Exact dimer ground states of a spin-½ chain with one dimer per cell

Each cell n ∈ ℤ has spins aₙ and bₙ of length ½ (ħ = 1), in that order. With Tₙ = aₙ + bₙ,

H = D + λV, D = Σₙ 0.5 Tₙ², V = Σₙ [bₙ·Tₙ₊₁ + 2 aₙ₊₂·Tₙ].

Singlets on these dimers have energy 0. Bracket the range −λ₋ ≤ λ ≤ λ₊ in which no state is lower.

Bounds are rounded outwards (lower ones down, upper ones up). Percentages come from the printed bounds.

If C is a spin, or a sum of spins, outside a dimer of total spin T, and has length at most ℓ, then −r T²/2 ≤ C·T ≤ ℓ T²/2, with r = 1 for ℓ = ½ and ℓ + 1 otherwise, the triplet being the worst case. H ≥ 0 as long as each dimer's term in D pays for its terms in λV.

For λ > 0, the terms of V, grouped by dimer, obey (bₙ₋₁ + aₙ₊₂)·Tₙ + aₙ₊₂·Tₙ ≥ −(2 + 1) Tₙ²/2, so λ₊ ≥ 1/3. H is also the sum of the translates of

0.13 T₁² + 0.04 T₂² + 0.28 T₃² + 0.05 T₄² + λ[0.08 b₁·T₂ + 0.5 b₂·T₃ + 0.42 b₃·T₄ + 0.94 a₃·T₁ + 0.22 a₄·T₂ + 0.84 a₅·T₃],

which on a₁…a₅ first turns negative at |λ| = 0.3911 for total spin ½, 0.4013 for 3/2, 0.4785 for 5/2 and 1.3547 for 7/2 (and no sooner for any other), so λ₊ ≥ 0.391.

Any state with ⟨λV⟩ < 0 wins once |λ| > ⟨D⟩/|⟨V⟩|. Trial states that gained little or nothing are left out. As a product state that repeats every cell, couple b₁ with a₃ to a singlet, so that ⟨b₁·a₃⟩ = −3/4. Per cell this has ⟨D⟩ = 3/4 and ⟨V⟩ = −3/2, so λ₊ ≤ 1/2. The best state of a finite run, with singlets elsewhere, gives λ₊ ≤ 0.4793 on a₁…b₆ (total spin 0). Matrix-product states of bond dimension χ give λ₊ ≤ 0.43125/0.95697 ≤ 0.4507 (χ = 8), 0.43732/0.98605 ≤ 0.4436 (χ = 16) and 0.4460/1.0100 ≤ 0.4416 (χ = 32). The shares printed above for a₁…a₅ are rounded, so its optimized bound below is higher. Sharing each term among its copies in a cluster, equally or optimally, gives these lower bounds on λ₊:

best cluster tried of each length | equal shares | optimized | short of 0.4416 by | time
a₁…a₃ | 0.2499 | 0.333 | 25% | 0.02 s
b₁…a₄ | 0.1999 | 0.354 | 20% | 0.03 s
a₁…a₄ | 0.291 | 0.356 | 19% | 0.04 s
a₁…b₄ | 0.315 | 0.357 | 19% | 0.05 s
a₁…a₅ | 0.321 | 0.392 | 11% | 0.08 s
a₁…b₅ | 0.330 | 0.394 | 11% | 0.2 s
a₁…a₆ | 0.340 | 0.407 | 7.8% | 0.6 s
a₁…b₆ | 0.340 | 0.407 | 7.8% | 5 s

So 0.407 ≤ λ₊ ≤ 0.4416. The lower bound comes from the row a₁…a₆, and the upper from the state with χ = 32, by separate certificates that are not printed.

For λ < 0, the terms of −V, grouped by dimer, obey −(bₙ₋₁ + aₙ₊₂)·Tₙ − aₙ₊₂·Tₙ ≥ −(1 + 1/2) Tₙ²/2, so λ₋ ≥ 2/3.

As a product state that repeats every cell, point a₁, b₁ up. Per cell this has ⟨D⟩ = 1 and ⟨V⟩ = 3/2, so λ₋ ≤ 2/3. So λ₋ = 2/3 exactly.